Local-energy lower bounds in the M = 0⁻ sector of charges −2, −3, +4 with masses 3, 1, 12 in a plane

Particles 1, 2 and 3 have charges −2, −3, +4 and masses 3, 1, 12, and move in a continuous plane, with 1/r potentials. With ħ = 1,
H = p₁²/6 + p₂²/2 + p₃²/24 − 8/r₁ − 12/r₂ + 6/r₁₂,
where r₁ and r₂ are measured from particle 3 and p₃ = −p₁ − p₂.
The M = 0⁻ sector has angular momentum 0 and odd parity under reflection. It has no s orbitals, so its continuum starts at E∞ = −34.13333333…, the 2p energy of the pair (1, 3), whose reduced mass is 2.4. Bound the bottom E₁ of its spectrum from below without knowing any higher level, with gaps relative to the binding energy B = E∞ − E₁.

Bounds and the final range are rounded outwards (lower ends down, upper ends up). Gaps come from the printed numbers.

Barta's inequality. Every function of the sector is A times a function of r₁, r₂, r₁₂, with A = x₁y₂ − y₁x₂. Take φ = N exp(−S) with N = A, which needn't be normalizable. Writing ψ = φf gives ⟨H⟩ = ∫ |φ|² Σᵢ|∇ᵢf|²/(2mᵢ) + ⟨Hφ/φ⟩, so E₁ is at least the infimum of the local energy Hφ/φ = V + Σᵢ(ΔᵢS − |∇ᵢS|² + 2∇ᵢS·∇ᵢN/N)/(2mᵢ), as the kinetic energy annihilates N. The poles of the potential V cancel if S's slope in each distance is exactly that pair's reduced mass times its attraction, divided by ½ (in a plane) plus the order of N's zero where that pair meets, here 2.4 × 8/1.5, (12/13) × 12/1.5 and −0.75 × 6/1.5. That gives S₀ = 12.8r₁ + (96/13)r₂ − 3r₁₂ and, with θᵢ the angle at particle i,
Hφ/φ = −13586/195 + 12.8 cos θ₁ + (288/13) cos θ₂ − (512/65) cos θ₃.
This is least on a straight line, since a stationary triangle would need all three cosines' coefficients to share a strict sign. With particle 1, 2 or 3 in the middle it is −13298/195, −16946/195 or −5234/195, so E₁ ≥ −16946/195. Dropping the repulsion and p₃² gives −224/3, which is better. From above, 126 Hylleraas terms give E₁ ≤ −43.489, which sets the scale B ≈ 9.356.

Cubic corrections. Take S = S₀ + P/(ℓ² + r₁² + r₂²) with ℓ = 0.5, where the cubic P leaves those slopes unchanged wherever two particles meet. Hφ/φ is concave in P, so the best P solves a convex problem. Its terms were dropped one at a time, always the one least missed on a sample of triangles. The table admits them in the reverse order, and gives the best bound so far:
term added | E₁ ≥ | gap/B
r₁(r₂² − r₁₂²) | −16946/195 | 4.6
r₁₂² | −73.9 | 3.3
r₂³ | −65.2 | 2.3
r₁³ | −62.5 | 2.0
r₁₂³ | −61.2 | 1.9
r₂(r₁² − r₁₂²) | −57.9 | 1.5
[r₁r₂(r₁ + r₂ − r₁₂) + r₁₂(r₁² + r₂²)/2] | −54.3 | 1.2
r₂² | −53.24 | 1.0
r₁² | −52.59 | 0.97
r₁₂(r₁² − r₂²) | −52.27 | 0.94
With all the terms, ℓ = 0.06 gives −55.4, ℓ = 0.2 gives −53.28 and ℓ = 1 gives −54.7.

Certificates. Clearing denominators turns Hφ/φ − E into a polynomial of degree 11, and its Bernstein coefficients are checked to be nonnegative on boxes of size and shape that cover all triangles, however large. With P's coefficients rounded, which can cost a little,
P = 0.61r₁₂² − 2.3r₁(r₂² − r₁₂²) proves E₁ ≥ −74.1;
P = 1.45r₁₂² − 2.62r₁³ − 2.63r₂³ − 1.16r₁(r₂² − r₁₂²) proves E₁ ≥ −62.5;
P = 0.523r₂² + 1.39r₁₂² − 6.38r₁³ − 5.1r₂³ − 2.66r₁₂³ − 3.9r₁(r₂² − r₁₂²) − 3.37r₂(r₁² − r₁₂²) + 4.16[r₁r₂(r₁ + r₂ − r₁₂) + r₁₂(r₁² + r₂²)/2] proves E₁ ≥ −53.25. On a few triangles, the local energy of S₀ compares as follows with that for the last P, whose three parts use the unrounded slopes:
r₁, r₂, r₁₂ | Hφ/φ for S₀ | S's three slopes | V | terms linear in S | quadratic term | Hφ/φ
0.2, 0.4, 0.4 | −49.1 | 11.8, 4.37, 0.602 | −55.0 | 51.3 | −43.6 | −47.3
0.2, 0.4, 0.6 | −26.8 | 12.6, 4.99, 0.182 | −60.0 | 52.4 | −42.8 | −50.4
0.2, 1, 0.8 | −68.2 | 12.8, 1.73, 0.944 | −44.5 | 43.9 | −36.0 | −36.6
0.4, 0.2, 0.2 | −86.9 | 8.04, 7.30, −0.303 | −50.0 | 70.8 | −48.7 | −27.9
0.4, 0.6, 0.8 | −39.5 | 10.9, 3.67, 0.807 | −32.5 | 21.7 | −36.2 | −47.0
0.4, 2, 2 | −47.5 | 13.6, 2.30, −0.242 | −23.0 | 22.2 | −40.9 | −41.7
0.6, 0.8, 1 | −44.3 | 10.1, 3.47, 0.964 | −22.3 | 13.8 | −33.0 | −41.5
1, 0.4, 0.8 | −69.9 | 5.69, 7.88, 1.44 | −30.5 | 37.8 | −43.2 | −35.9

What holds the cubic bound down at ℓ = 0.5. The dual optimum (uncertified) is a distribution over the triangles where Hφ/φ is least. Each row merges nearby triangles and shows the heaviest:
weight | r₁, r₂, r₁₂
59% | 0.246, 0.348, 0.498
16% | 0.015, 0.287, 0.272 (flat)
12% | 0.107, 0.107, ≈ 0 (flat)
8% | infinitely large, as 1.00 : 1.00 : ≈ 0 (flat)
4% | infinitely large, as 1.00 : ≈ 0 : 1.00 (flat)
1% | 0.228, ≈ 0, 0.228 (flat)
< 1% | all others

Higher degrees. Take S = S₀ + P/(ℓ² + r₁² + r₂²)ⁿ, with P of degree 2n + 1 and ℓ from a coarse scan:
n | coefficients | ℓ | E₁ ≥ | gap/B | seconds
1 | 10 | 0.5 | −52.27 | 0.94 | 1
2 | 40 | 0.3 | −44.58 | 0.12 | 9
3 | 98 | 0.2 | −43.664 | 0.019 | 50
So −43.664 ≤ E₁ ≤ −43.489. The binding energy lies between 9.355 and 9.531.